# Squares that vanish on the high-spin state: the three half-filled orbitals of TiCN, taken as a quartet

TiCN. Bond lengths in Å: C–N 1.17. We keep 3 electrons in 3 localized ROHF/def2-SVP orbitals of the quartet, and freeze the other 32. Half filled in the mean field: 1 = s(Ti), 2 = d(Ti), 3 = d′(Ti).

H = Σ h_pq E_pq + ½ Σ (pq|rs) (E_pq E_rs − δ_qr E_ps), where E_pq = a†_p↑ a_q↑ + a†_p↓ a_q↓. It is defined by these rounded integrals, in millihartree, with h_pq = h_qp and (pq|rs) = (qp|rs) = (rs|pq). Any others are zero.
h11 = −877, h22 = −1319, h33 = −1319
(11|11) = 273, (11|22) = 320, (11|33) = 320, (22|22) = 653, (22|33) = 596, (33|33) = 653
(12|12) = 10, (13|13) = 10, (23|23) = 29
(22|13) = 4, (33|13) = −4
(12|23) = 4

Proved bounds are rounded outwards. Means, estimates and other approximate numbers below are rounded one at a time, so a list of them can miss its exact total in the last digit, and one that shows as zero may just be small.

The determinant |↑↑↑⟩, with every spin up, is the only one with its spin, so it is an exact eigenstate. Its energy is E₀ = −877 − 1319 − 1319 + 320 + 320 + 596 − 10 − 10 − 29 = −2328. Is it the lowest state of 3 electrons, and by how much? The aim is to decide that by writing H − E₀ as a sum of squares |A|² = A†A with nothing left over.

Diagonalizing in floating point finds no lower state, so try to prove that there is none.

## Which squares can appear

The squares must add up to zero in this state, so each A must annihilate it. Write E12 for E_pq with p = 1 and q = 2, n1 = E11 and T12 = E12 + E21. The state has no singlet pair to remove and no room to add one, so P_pp = a_p↓ a_p↑ and P_pq = a_q↓ a_p↑ + a_p↓ a_q↑ annihilate it, and so do their adjoints. No electron can move either, so E_pq − δ_pq annihilates it too. Operators that remove a triplet pair don't, so the repulsion of triplet pairs has to be disposed of in some other way. Between the pairs pq and rs it is (pr|qs) − (ps|qr), with the lower triangle
12: 310
13: 0, 310
23: 0, 0, 567

## Cancelling the triplet repulsion

Each electron has two partners, so for any symmetric matrix λ we may subtract λ(1) + λ(2) from the repulsion of every pair if we add 2 λ to h. With three orbitals, λ has just as many elements as the triplet matrix, and cancels it exactly. The diagonal needs λ_pp + λ_qq = (pp|qq) − (pq|pq), and the rest λ_pq = (pq|rr) − (pr|rq), where r is the third orbital:
λ11 = 26.5, λ22 = 283.5, λ33 = 283.5

What remains is H − E₀ = Σ M_xy P_x†P_y + f. Between the pairs pq and rs, M is half of (pr|qs) + (ps|qr) for the shifted repulsion:
P11: 220
P22: 10, 86
P33: 10, 29, 86
P12: 0, 0, 0, 10
P13: 0, 4, −4, 0, 10
P23: 0, 0, 0, 4, 0, 29
The one-electron part f vanishes in the high-spin state. With its highest level taken as zero, it is
f = 72 − 72 n1

## Paying for the one-electron part

Let N_s = Σ |P_pp|² + ½ Σ_{p<q} |P_pq|² count the singlet pairs. It equals (3.75 − S(S + 1))/2 for total spin S, and so does the same sum for the adjoints. Call the margin of a matrix the largest γ for which its quadratic form is still a sum of squares after subtracting γ N_s. It is the lowest eigenvalue between normalized pairs, which we round down and check exactly. M has the margin 18.3, but f favours pairing the electrons in its lowest eigenvectors, and has to be paid for first.

The squares of the adjoints supply one-electron terms. For different p, q and r,
P_pp P_pp† − P_pp† P_pp = 1 − n_p
P_pq P_pq† − P_pq† P_pq = 2 − n_p − n_q
P_pq P_pp† − P_pp† P_pq = −E_pq
P_rq P_rp† − P_rp† P_rq = −E_pq
So look for a symmetric Q with Σ Q_xy (P_y P_x† − P_x† P_y) = f, up to a multiple of the fixed number of electrons. Then what remains is Σ Q_xy P_y P_x† + Σ (M − Q)_xy P_x†P_y. The simplest solution pays for each level with its own P_pp, and for each hop with the P_pp of the lower of its two orbitals:
Q(P11, P11) = 72
Q has the margin 0 and M − Q has 18.3, so H − E₀ ≥ 18.3 N_s.

There are more unknowns than equations, so the other pairs can share the load. A numerical search for the largest total margin reaches about 18.3 (computed, not proved), and its rounded Q gains nothing over the simplest solution, so we keep the simplest one.

## Result

So it is proved that the multiplet with S = 3/2 is the only ground state of this Hamiltonian, as Hund's first rule would suggest, with the energy −2328 exactly, and that every other spin lies above it by at least the amount in the table. Only these orbitals take part, and they were optimized for one spin, so this doesn't settle the molecule's own spin.
The last column comes from diagonalizing in floating point, and isn't part of the proof.

| S | N_s | lower bound on its energy minus E₀ | computed |
| --- | --- | --- | --- |
| 1/2 | 1.5 | 27.45 | 30.0 |

# The same method for the three half-filled orbitals of TiCN with its C–N bond stretched to 1.95 Å, taken as a quartet

TiCN, with its C–N bond stretched from 1.17 to 1.95 Å. We keep 3 electrons in 3 localized ROHF/def2-SVP orbitals of the quartet, and freeze the other 32. Half filled in the mean field: 1 = s(Ti), 2 = d(Ti), 3 = d′(Ti).

H = Σ h_pq E_pq + ½ Σ (pq|rs) (E_pq E_rs − δ_qr E_ps), where E_pq = a†_p↑ a_q↑ + a†_p↓ a_q↓. It is defined by these rounded integrals, in millihartree, with h_pq = h_qp and (pq|rs) = (qp|rs) = (rs|pq). Any others are zero.
h11 = −891, h22 = −1321, h33 = −1321
(11|11) = 273, (11|22) = 321, (11|33) = 321, (22|22) = 640, (22|33) = 584, (33|33) = 640
(12|12) = 10, (13|13) = 10, (23|23) = 28
(22|12) = 1, (22|13) = 4, (33|12) = −1, (33|13) = −4
(12|23) = 4, (13|23) = −1

The determinant |↑↑↑⟩, with every spin up, is the only one with its spin, so it is an exact eigenstate. Its energy is E₀ = −891 − 1321 − 1321 + 321 + 321 + 584 − 10 − 10 − 28 = −2355. Is it the lowest state of 3 electrons, and by how much? The aim is to decide that by writing H − E₀ as a sum of squares |A|² = A†A with nothing left over.

Diagonalizing in floating point finds no lower state, so try to prove that there is none.

## Which squares can appear

The state has no singlet pair to remove and no room to add one, so P_pp = a_p↓ a_p↑ and P_pq = a_q↓ a_p↑ + a_p↓ a_q↑ annihilate it, and so do their adjoints. Operators that remove a triplet pair don't, so the repulsion of triplet pairs has to be disposed of in some other way. Between the pairs pq and rs it is (pr|qs) − (ps|qr), with the lower triangle
12: 311
13: 0, 311
23: 0, 0, 556

## Cancelling the triplet repulsion

Each electron has two partners, so for any symmetric matrix λ we may subtract λ(1) + λ(2) from the repulsion of every pair if we add 2 λ to h. The diagonal needs λ_pp + λ_qq = (pp|qq) − (pq|pq), and the rest λ_pq = (pq|rr) − (pr|rq), where r is the third orbital:
λ11 = 33, λ22 = 278, λ33 = 278

What remains is H − E₀ = Σ M_xy P_x†P_y + f. Between the pairs pq and rs, M is half of (pr|qs) + (ps|qr) for the shifted repulsion:
P11: 207
P22: 10, 84
P33: 10, 28, 84
P12: 0, 1, −1, 10
P13: 0, 4, −4, 0, 10
P23: 0, 0, 0, 4, −1, 28
The one-electron part f vanishes in the high-spin state. With its highest level taken as zero, it is
f = 60 − 60 n1

## Paying for the one-electron part

Let N_s = Σ |P_pp|² + ½ Σ_{p<q} |P_pq|² count the singlet pairs. It equals (3.75 − S(S + 1))/2 for total spin S, and so does the same sum for the adjoints. M has the margin 18.2, but f favours pairing the electrons in its lowest eigenvectors, and has to be paid for first.

The simplest solution pays for each level with its own P_pp, and for each hop with the P_pp of the lower of its two orbitals:
Q(P11, P11) = 60
Q has the margin 0 and M − Q has 18.2, so H − E₀ ≥ 18.2 N_s.

A numerical search for the largest total margin reaches about 18.2 (computed, not proved), and its rounded Q gains nothing over the simplest solution, so we keep the simplest one.

## Result

So it is proved that the multiplet with S = 3/2 is the only ground state of this Hamiltonian, as Hund's first rule would suggest, with the energy −2355 exactly, and that every other spin lies above it by at least the amount in the table. Only these orbitals take part, and they were optimized for one spin, so this doesn't settle the molecule's own spin.
The last column comes from diagonalizing in floating point, and isn't part of the proof.

| S | N_s | lower bound on its energy minus E₀ | computed |
| --- | --- | --- | --- |
| 1/2 | 1.5 | 27.3 | 30.0 |

# The same method for the three half-filled orbitals of TiCN with its C–N bond stretched to 2.85 Å, taken as a quartet

TiCN, with its C–N bond stretched from 1.17 to 2.85 Å. We keep 3 electrons in 3 localized ROHF/def2-SVP orbitals of the quartet, and freeze the other 32. Half filled in the mean field: 1 = s(Ti), 2 = d(Ti), 3 = d′(Ti).

H = Σ h_pq E_pq + ½ Σ (pq|rs) (E_pq E_rs − δ_qr E_ps), where E_pq = a†_p↑ a_q↑ + a†_p↓ a_q↓. It is defined by these rounded integrals, in millihartree, with h_pq = h_qp and (pq|rs) = (qp|rs) = (rs|pq). Any others are zero.
h11 = −932, h22 = −1336, h33 = −1336, h13 = −1
(11|11) = 276, (11|22) = 330, (11|33) = 330, (22|22) = 623, (22|33) = 569, (33|33) = 623
(12|12) = 10, (13|13) = 10, (23|23) = 27
(22|12) = 2, (22|13) = 4, (33|12) = −1, (33|13) = −3
(12|23) = 3, (13|23) = −1

The determinant |↑↑↑⟩, with every spin up, is the only one with its spin, so it is an exact eigenstate. Its energy is E₀ = −932 − 1336 − 1336 + 330 + 330 + 569 − 10 − 10 − 27 = −2422. Is it the lowest state of 3 electrons, and by how much? The aim is to decide that by writing H − E₀ as a sum of squares |A|² = A†A with nothing left over.

Diagonalizing in floating point finds no lower state, so try to prove that there is none.

## Which squares can appear

The state has no singlet pair to remove and no room to add one, so P_pp = a_p↓ a_p↑ and P_pq = a_q↓ a_p↑ + a_p↓ a_q↑ annihilate it, and so do their adjoints. Operators that remove a triplet pair don't, so the repulsion of triplet pairs has to be disposed of in some other way. Between the pairs pq and rs it is (pr|qs) − (ps|qr), with the lower triangle
12: 320
13: 0, 320
23: −1, 0, 542

## Cancelling the triplet repulsion

Each electron has two partners, so for any symmetric matrix λ we may subtract λ(1) + λ(2) from the repulsion of every pair if we add 2 λ to h. The diagonal needs λ_pp + λ_qq = (pp|qq) − (pq|pq), and the rest λ_pq = (pq|rr) − (pr|rq), where r is the third orbital:
λ11 = 49, λ22 = 271, λ33 = 271, λ13 = 1

What remains is H − E₀ = Σ M_xy P_x†P_y + f. Between the pairs pq and rs, M is half of (pr|qs) + (ps|qr) for the shifted repulsion:
P11: 178
P22: 10, 81
P33: 10, 27, 81
P12: 0, 2, −1, 10
P13: −1, 3, −4, 0, 10
P23: 0, 0, 0, 3, −1, 27
The one-electron part f vanishes in the high-spin state. With its highest level taken as zero, it is
f = 40 − 40 n1 + T13

## Paying for the one-electron part

Let N_s = Σ |P_pp|² + ½ Σ_{p<q} |P_pq|² count the singlet pairs. It equals (3.75 − S(S + 1))/2 for total spin S, and so does the same sum for the adjoints. M has the margin 18.3, but f favours pairing the electrons in its lowest eigenvectors, and has to be paid for first.

The simplest solution pays for each level with its own P_pp, and for each hop with the P_pp of the lower of its two orbitals:
Q(P11, P11) = 40, Q(P11, P13) = −1
Q has the margin −0.1 and M − Q has 18.3, so H − E₀ ≥ 18.2 N_s.

A numerical search for the largest total margin reaches about 18.3 (computed, not proved), and its rounded Q gains nothing over the simplest solution, so we keep the simplest one.

## Result

So it is proved that the multiplet with S = 3/2 is the only ground state of this Hamiltonian, as Hund's first rule would suggest, with the energy −2422 exactly, and that every other spin lies above it by at least the amount in the table. Only these orbitals take part, and they were optimized for one spin, so this doesn't settle the molecule's own spin.
The last column comes from diagonalizing in floating point, and isn't part of the proof.

| S | N_s | lower bound on its energy minus E₀ | computed |
| --- | --- | --- | --- |
| 1/2 | 1.5 | 27.3 | 30.0 |

# The same method for the three half-filled orbitals of CoF₂, taken as a quartet

CoF₂, bent to 120°. It lies in the yz plane. We keep 3 electrons in 3 localized ROHF/def2-SVP orbitals of the quartet, and freeze the other 42. Half filled in the mean field: 1 = d(Co), 2 = dxy(Co), 3 = dyz(Co).

H = Σ h_pq E_pq + ½ Σ (pq|rs) (E_pq E_rs − δ_qr E_ps), where E_pq = a†_p↑ a_q↑ + a†_p↓ a_q↓. It is defined by these rounded integrals, in millihartree, with h_pq = h_qp and (pq|rs) = (qp|rs) = (rs|pq). Any others are zero.
h11 = −2496, h22 = −2473, h33 = −2436
(11|11) = 984, (11|22) = 903, (11|33) = 897, (22|22) = 983, (22|33) = 894, (33|33) = 955
(12|12) = 40, (13|13) = 36, (23|23) = 37

The determinant |↑↑↑⟩, with every spin up, is the only one with its spin, so it is an exact eigenstate. Its energy is E₀ = −2496 − 2473 − 2436 + 903 + 897 + 894 − 40 − 36 − 37 = −4824. Is it the lowest state of 3 electrons, and by how much? The aim is to decide that by writing H − E₀ as a sum of squares |A|² = A†A with nothing left over.

Diagonalizing in floating point finds no lower state, so try to prove that there is none.

## Which squares can appear

The state has no singlet pair to remove and no room to add one, so P_pp = a_p↓ a_p↑ and P_pq = a_q↓ a_p↑ + a_p↓ a_q↑ annihilate it, and so do their adjoints. Operators that remove a triplet pair don't, so the repulsion of triplet pairs has to be disposed of in some other way. Between the pairs pq and rs it is (pr|qs) − (ps|qr), with the lower triangle
12: 863
13: 0, 861
23: 0, 0, 857

## Cancelling the triplet repulsion

Each electron has two partners, so for any symmetric matrix λ we may subtract λ(1) + λ(2) from the repulsion of every pair if we add 2 λ to h. The diagonal needs λ_pp + λ_qq = (pp|qq) − (pq|pq), and the rest λ_pq = (pq|rr) − (pr|rq), where r is the third orbital:
λ11 = 433.5, λ22 = 429.5, λ33 = 427.5

What remains is H − E₀ = Σ M_xy P_x†P_y + f. Between the pairs pq and rs, M is half of (pr|qs) + (ps|qr) for the shifted repulsion:
P11: 117
P22: 40, 124
P33: 36, 37, 100
P12: 0, 0, 0, 40
P13: 0, 0, 0, 0, 36
P23: 0, 0, 0, 0, 0, 37
The one-electron part f vanishes in the high-spin state. With its highest level taken as zero, it is
f = 81 − 48 n1 − 33 n2

## Paying for the one-electron part

Let N_s = Σ |P_pp|² + ½ Σ_{p<q} |P_pq|² count the singlet pairs. It equals (3.75 − S(S + 1))/2 for total spin S, and so does the same sum for the adjoints. M has the margin 70.2, but f favours pairing the electrons in its lowest eigenvectors, and has to be paid for first.

The simplest solution pays for each level with its own P_pp, and for each hop with the P_pp of the lower of its two orbitals:
Q(P11, P11) = 48, Q(P22, P22) = 33
Q has the margin 0 and M − Q has 37.2, so H − E₀ ≥ 37.2 N_s.

A numerical search for the largest total margin reaches about 61.5 (computed, not proved), and its rounded Q is
Q(P11, P11) = 49, Q(P22, P22) = 34, Q(P33, P33) = 10, Q(P12, P12) = 9, Q(P11, P22) = 29, Q(P11, P33) = 23, Q(P22, P33) = 13
Q has the margin −0.7 and M − Q has 61.9, so H − E₀ ≥ 61.2 N_s.

## Result

So it is proved that the multiplet with S = 3/2 is the only ground state of this Hamiltonian, as Hund's first rule would suggest, with the energy −4824 exactly, and that every other spin lies above it by at least the amount in the table. Only these orbitals take part, and they were optimized for one spin, so this doesn't settle the molecule's own spin.
The last column comes from diagonalizing in floating point, and isn't part of the proof.

| S | N_s | lower bound on its energy minus E₀ | computed |
| --- | --- | --- | --- |
| 1/2 | 1.5 | 91.8 | 94.7 |

# The same method for the three half-filled orbitals of Cr(S)H₂⁻, taken as a quartet

Cr(S)H₂⁻, trigonal planar at the metal. It lies in the yz plane. Bond lengths in Å: Cr–S 2.07. We keep 3 electrons in 3 localized ROHF/def2-SVP orbitals of the quartet, and freeze the other 40. Half filled in the mean field: 1 = dxy(Cr), 2 = dxz(Cr), 3 = d(Cr).

H = Σ h_pq E_pq + ½ Σ (pq|rs) (E_pq E_rs − δ_qr E_ps), where E_pq = a†_p↑ a_q↑ + a†_p↓ a_q↓. It is defined by these rounded integrals, in millihartree, with h_pq = h_qp and (pq|rs) = (qp|rs) = (rs|pq). Any others are zero.
h11 = −1828, h22 = −1788, h33 = −1794
(11|11) = 815, (11|22) = 739, (11|33) = 753, (22|22) = 788, (22|33) = 731, (33|33) = 772
(12|12) = 31, (13|13) = 20, (23|23) = 26

The determinant |↑↑↑⟩, with every spin up, is the only one with its spin, so it is an exact eigenstate. Its energy is E₀ = −1828 − 1788 − 1794 + 739 + 753 + 731 − 31 − 20 − 26 = −3264. Is it the lowest state of 3 electrons, and by how much? The aim is to decide that by writing H − E₀ as a sum of squares |A|² = A†A with nothing left over.

Diagonalizing in floating point finds no lower state, so try to prove that there is none.

## Which squares can appear

The state has no singlet pair to remove and no room to add one, so P_pp = a_p↓ a_p↑ and P_pq = a_q↓ a_p↑ + a_p↓ a_q↑ annihilate it, and so do their adjoints. Operators that remove a triplet pair don't, so the repulsion of triplet pairs has to be disposed of in some other way. Between the pairs pq and rs it is (pr|qs) − (ps|qr), with the lower triangle
12: 708
13: 0, 733
23: 0, 0, 705

## Cancelling the triplet repulsion

Each electron has two partners, so for any symmetric matrix λ we may subtract λ(1) + λ(2) from the repulsion of every pair if we add 2 λ to h. The diagonal needs λ_pp + λ_qq = (pp|qq) − (pq|pq), and the rest λ_pq = (pq|rr) − (pr|rq), where r is the third orbital:
λ11 = 368, λ22 = 340, λ33 = 365

What remains is H − E₀ = Σ M_xy P_x†P_y + f. Between the pairs pq and rs, M is half of (pr|qs) + (ps|qr) for the shifted repulsion:
P11: 79
P22: 31, 108
P33: 20, 26, 42
P12: 0, 0, 0, 31
P13: 0, 0, 0, 0, 20
P23: 0, 0, 0, 0, 0, 26
The one-electron part f vanishes in the high-spin state. With its highest level taken as zero, it is
f = 72 − 28 n1 − 44 n2

## Paying for the one-electron part

Let N_s = Σ |P_pp|² + ½ Σ_{p<q} |P_pq|² count the singlet pairs. It equals (3.75 − S(S + 1))/2 for total spin S, and so does the same sum for the adjoints. M has the margin 30.6, but f favours pairing the electrons in its lowest eigenvectors, and has to be paid for first.

The simplest solution pays for each level with its own P_pp, and for each hop with the P_pp of the lower of its two orbitals:
Q(P11, P11) = 28, Q(P22, P22) = 44
Q has the margin 0 and M − Q has 24.6, so H − E₀ ≥ 24.6 N_s.

A numerical search for the largest total margin reaches about 30.7 (computed, not proved), and its rounded Q is
Q(P11, P11) = 15, Q(P22, P22) = 31, Q(P33, P33) = 3, Q(P12, P12) = 16, Q(P11, P33) = 4, Q(P22, P33) = 7
Q has the margin 0 and M − Q has 30, so H − E₀ ≥ 30 N_s.

## Result

So it is proved that the multiplet with S = 3/2 is the only ground state of this Hamiltonian, as Hund's first rule would suggest, with the energy −3264 exactly, and that every other spin lies above it by at least the amount in the table. Only these orbitals take part, and they were optimized for one spin, so this doesn't settle the molecule's own spin.
The last column comes from diagonalizing in floating point, and isn't part of the proof.

| S | N_s | lower bound on its energy minus E₀ | computed |
| --- | --- | --- | --- |
| 1/2 | 1.5 | 45 | 67.5 |